From DQ towards DQG, one inequality at a time: cyanic acid (HOCN), (8e, 7o)

The model geometry is planar Cs, with these bond lengths in Å: C–O 1.29; C–N 1.16; O–H 0.96. Angles: O–C–N 180°, H–O–C 112°. H is the Coulomb Hamiltonian of 8 electrons in the 7 natural orbitals of a ¹A′ CASSCF/STO-3G solution, with 7 inner orbitals (6 a′, 1 a″) kept full. This finite model is defined by its integrals in double precision, and its lower bounds say nothing about the continuum.

Orbitals (Cs labels; main atomic weights):
1 (a′): on N; N 2s 54%, N 2p 41%
2 (a′): σ(O–H); O 2p 61%, H 1s 31%
3 (a″): π(C–N); N 2p 56%, C 2p 40%
4 (a′): in-plane π(C–N); N 2p 52%, C 2p 44%
5 (a′): in-plane π*(C–N); C 2p 48%, N 2p 48%
6 (a″): π*(C–N); C 2p 51%, N 2p 44%
7 (a′): σ*(O–H); H 1s 62%, O 2p 27%

The determinant Φ with occupations |2222000⟩ lies at −165.5047 hartree. E is H's lowest singlet eigenvalue, in millihartree (mEh) from there, and −E will be called the correlation energy. Starting from the DQ lower bound, how much does each short violated inequality of type G buy?

Energy bounds are rounded outwards (lower ones down, upper ones up). The gaps and percentages that follow come from the printed numbers.

⟨H⟩ is linear in the one- and two-electron density matrices (the moments), so its minimum under conditions that every state obeys is a lower bound, here certified in interval arithmetic. The minimizing moments are called the optimum. With annihilators a, occupations n = a†a and their total N, ⟨B†B⟩ ≥ 0 for any linear combination B of monomials aa (D), a†a† (Q) or a†a (G). The moments are spin-invariant, and obey the sum rules ⟨X(N − 8)⟩ = ⟨XS_z⟩ = 0 for X = 1 or a†a.

Full CI (260 ¹A′ functions) gives a state Ψ with the leading weights |2222000⟩ 0.918, |2211110⟩ 0.025, |2220200⟩ 0.020, |2202020⟩ 0.019, |2022002⟩ 0.0086, |2200220⟩ 0.0022 and occupations 1.992, 1.979, 1.930, 1.927, 0.077, 0.073, 0.021. Ψ proves E ≤ −117.58 and is numerically exact, so a lower bound's gap to that is its own slack. DQ gives E ≥ −433.4, a gap of 269% of the correlation energy, and DQG gives E ≥ −123.19 (4.8%, in 0.2 s). Each step below finds a few monomials that expose a violation in the last optimum, imposes the condition on all their combinations (a small block of its matrix), and minimizes again. Progress is given as a share of the way from DQ to DQG. Moments are uncertified, and those of the DQ optimum include the occupations 1.865, 1.862, 1.711, 1.753, 0.325, 0.289, 0.195.

Step 1. The optimum violates G on orbitals 3 [π(C–N)], 4 [in-plane π(C–N)], 5 [in-plane π*(C–N)] and 6 [π*(C–N)]. Take B₁ = a†₆↑a₃↑, B₂ = a†₄↑a₅↑ and B₃ = a†₄↓a₅↓.
rounded mean of | Ψ | DQ
B₁†B₁ = n₃↑(1−n₆↑) = n₃↑ − n₃↑n₆↑ | 0.962 | 0.855
B₂†B₂ = (1−n₄↑)n₅↑ = n₅↑ − n₄↑n₅↑ | 0.035 | 0.123
B₃†B₃ = (1−n₄↓)n₅↓ = n₅↓ − n₄↓n₅↓ | 0.035 | 0.123
B₁†B₂ = a†₃↑a₆↑a†₄↑a₅↑ = −a†₃↑a†₄↑a₆↑a₅↑ | 0.058 | 0.367
B₁†B₃ = a†₃↑a₆↑a†₄↓a₅↓ = −a†₃↑a†₄↓a₆↑a₅↓ | 0.092 | 0.353
B₂†B₃ = a†₅↑a₄↑a†₄↓a₅↓ = −a†₄↓a†₅↑a₅↓a₄↑ | 0.011 | 0.000
For B = B₁ − B₂ − B₃, the last column gives ⟨B†B⟩ = 0.855 + 0.123 + 0.123 − 2×0.367 − 2×0.353 + 2×0.000 = −0.339, against 0.754 in Ψ. Then E ≥ −414.2, up by 19.2, and 6.2% of the way.

Step 2. The optimum violates G on orbitals 2 [σ(O–H)], 4 [in-plane π(C–N)], 5 [in-plane π*(C–N)] and 7 [σ*(O–H)]. Take B₁ = a†₅↑a₄↑, B₂ = a†₄↓a₅↓ and B₃ = a†₂↑a₇↑.
rounded mean of | Ψ | after step 1
B₁†B₁ = n₄↑(1−n₅↑) = n₄↑ − n₄↑n₅↑ | 0.960 | 0.783
B₂†B₂ = (1−n₄↓)n₅↓ = n₅↓ − n₄↓n₅↓ | 0.035 | 0.155
B₃†B₃ = (1−n₂↑)n₇↑ = n₇↑ − n₂↑n₇↑ | 0.010 | 0.105
B₁†B₂ = a†₄↑a₅↑a†₄↓a₅↓ = a†₄↑a†₄↓a₅↓a₅↑ | −0.145 | −0.384
B₁†B₃ = a†₄↑a₅↑a†₂↑a₇↑ = −a†₂↑a†₄↑a₇↑a₅↑ | −0.008 | −0.228
B₂†B₃ = a†₅↓a₄↓a†₂↑a₇↑ = −a†₂↑a†₅↓a₇↑a₄↓ | 0.003 | −0.034
For B = B₁ + B₂ + B₃, the last column gives ⟨B†B⟩ = 0.783 + 0.155 + 0.105 − 2×0.384 − 2×0.228 − 2×0.034 = −0.249, against 0.705 in Ψ. Then E ≥ −410.2, up by 4.0, and 7.5% of the way.

Step 3. The optimum violates G on orbital 6 [π*(C–N)]. For B = a†₆↑a₆↓, B†B = (1−n₆↑)n₆↓ = n₆↓ − n₆↑n₆↓ has the mean 0.013 in Ψ, but −0.057 in that optimum. Then E ≥ −409.1, up by 1.1, and 7.8% of the way.

Step 4. The optimum violates G on orbitals 3 [π(C–N)], 4 [in-plane π(C–N)], 5 [in-plane π*(C–N)] and 6 [π*(C–N)]. Take B₁ = a†₆↓a₃↓, B₂ = a†₅↓a₄↓ and B₃ = a†₃↑a₆↑.
rounded mean of | Ψ | after step 3
B₁†B₁ = n₃↓(1−n₆↓) = n₃↓ − n₃↓n₆↓ | 0.962 | 0.842
B₂†B₂ = n₄↓(1−n₅↓) = n₄↓ − n₄↓n₅↓ | 0.960 | 0.774
B₃†B₃ = (1−n₃↑)n₆↑ = n₆↑ − n₃↑n₆↑ | 0.034 | 0.130
B₁†B₂ = a†₃↓a₆↓a†₅↓a₄↓ = −a†₃↓a†₅↓a₆↓a₄↓ | −0.026 | 0.008
B₁†B₃ = a†₃↓a₆↓a†₃↑a₆↑ = a†₃↑a†₃↓a₆↓a₆↑ | −0.141 | −0.366
B₂†B₃ = a†₄↓a₅↓a†₃↑a₆↑ = −a†₃↑a†₄↓a₆↑a₅↓ | 0.092 | 0.266
For B = B₁ − B₂ + 2B₃, the last column gives ⟨B†B⟩ = 0.842 + 0.774 + 4×0.130 − 2×0.008 − 4×0.366 − 4×0.266 = −0.408, against 1.178 in Ψ. Then E ≥ −400.2, up by 8.9, and 11% of the way.

Step 5. The optimum violates G on orbitals 1 [on N], 3 [π(C–N)] and 6 [π*(C–N)]. Take B₁ = a†₁↑a₃↓ and B₂ = a†₁↑a₆↓.
rounded mean of | Ψ | after step 4
B₁†B₁ = (1−n₁↑)n₃↓ = n₃↓ − n₁↑n₃↓ | 0.004 | 0.028
B₂†B₂ = (1−n₁↑)n₆↓ = n₆↓ − n₁↑n₆↓ | 0.002 | 0.003
B₁†B₂ = (1 − n₁↑)a†₃↓a₆↓ | 0.000 | −0.100
In the last column the cross term's size exceeds the Cauchy–Schwarz limit √(0.028×0.003) = 0.009. For B = B₁ + B₂, ⟨B†B⟩ = 0.028 + 0.003 − 2×0.100 = −0.169, against 0.006 in Ψ. Then E ≥ −397.4, up by 2.8, and 12% of the way.

Step 6. The optimum violates G on orbitals 6 [π*(C–N)] and 7 [σ*(O–H)]. For B = a†₆↑a₇↓, B†B = (1−n₆↑)n₇↓ = n₇↓ − n₆↑n₇↓ has the mean 0.010 in Ψ, but −0.060 in that optimum. Then E ≥ −397.0, up by 0.4, and 12% of the way.

Step 7. The optimum violates G on orbitals 2 [σ(O–H)], 3 [π(C–N)] and 6 [π*(C–N)]. Take B₁ = a†₂↑a₆↓ and B₂ = a†₂↑a₃↓.
rounded mean of | Ψ | after step 6
B₁†B₁ = (1−n₂↑)n₆↓ = n₆↓ − n₂↑n₆↓ | 0.001 | 0.031
B₂†B₂ = (1−n₂↑)n₃↓ = n₃↓ − n₂↑n₃↓ | 0.010 | −0.017
B₁†B₂ = (1 − n₂↑)a†₆↓a₃↓ | 0.000 | 0.065
The last column's −0.017 for B₂ is already impossible, and the cross term makes it worse. For B = B₁ − B₂, ⟨B†B⟩ = 0.031 − 0.017 − 2×0.065 = −0.116, against 0.011 in Ψ. Then E ≥ −395.9, up by 1.1, and 12% of the way.

Step 8. The optimum violates G on orbitals 3 [π(C–N)], 4 [in-plane π(C–N)], 5 [in-plane π*(C–N)] and 6 [π*(C–N)]. Take B₁ = a†₅↑a₄↑, B₂ = a†₃↑a₆↑ and B₃ = a†₄↓a₅↓.
rounded mean of | Ψ | after step 7
B₁†B₁ = n₄↑(1−n₅↑) = n₄↑ − n₄↑n₅↑ | 0.960 | 0.758
B₂†B₂ = (1−n₃↑)n₆↑ = n₆↑ − n₃↑n₆↑ | 0.034 | 0.162
B₃†B₃ = (1−n₄↓)n₅↓ = n₅↓ − n₄↓n₅↓ | 0.035 | 0.157
B₁†B₂ = a†₄↑a₅↑a†₃↑a₆↑ = −a†₃↑a†₄↑a₆↑a₅↑ | 0.058 | 0.269
B₁†B₃ = a†₄↑a₅↑a†₄↓a₅↓ = a†₄↑a†₄↓a₅↓a₅↑ | −0.145 | −0.299
B₂†B₃ = a†₆↑a₃↑a†₄↓a₅↓ = −a†₄↓a†₆↑a₅↓a₃↑ | −0.016 | 0.074
For B = B₁ − B₂ + B₃, the last column gives ⟨B†B⟩ = 0.758 + 0.162 + 0.157 − 2×0.269 − 2×0.299 − 2×0.074 = −0.207, against 0.655 in Ψ. Then E ≥ −387.6, up by 8.3, and 15% of the way.

Step 9. The optimum violates G on orbitals 3 [π(C–N)], 6 [π*(C–N)] and 7 [σ*(O–H)]. Take B₁ = a†₃↑a₇↓ and B₂ = a†₆↑a₇↓.
rounded mean of | Ψ | after step 8
B₁†B₁ = (1−n₃↑)n₇↓ = n₇↓ − n₃↑n₇↓ | 0.000 | 0.022
B₂†B₂ = (1−n₆↑)n₇↓ = n₇↓ − n₆↑n₇↓ | 0.010 | 0.000
B₁†B₂ = −n₇↓a†₆↑a₃↑ | 0.000 | 0.097
In the last column B₂ has a mean square of about zero, which by Cauchy–Schwarz leaves no room for such a cross term. For B = B₁ − B₂, ⟨B†B⟩ = 0.022 + 0.000 − 2×0.097 = −0.172, against 0.010 in Ψ. Then E ≥ −380.5, up by 7.1, and 17% of the way.

Step 10. The optimum violates G on orbitals 5 [in-plane π*(C–N)] and 7 [σ*(O–H)]. For B = a†₅↑a₇↓, B†B = (1−n₅↑)n₇↓ = n₇↓ − n₅↑n₇↓ has the mean 0.010 in Ψ, but −0.100 in that optimum. Then E ≥ −379.2, up by 1.3, and 17% of the way.

Some later steps, taken in the same way:
step | type | the block's lowest eigenvalue | E ≥ | of the way | gap over −E
15 | G | −0.037 | −375.4 | 19% | 219%
20 | G | −0.046 | −370.1 | 20% | 215%
30 | G | −0.020 | −357.9 | 24% | 204%
40 | G | −0.010 | −354.0 | 26% | 201%

At step 10, withdrawing the block of step 1, 2, 3, 4, 5, 6, 7, 8, 9 or 10 would cost 8.4, under 0.1, under 0.1, 23.6, 6.3, under 0.1, 5.9, 14.6, 7.9 or 1.3 mEh. After step 40, the whole matrix still has an eigenvalue of −0.80 in G.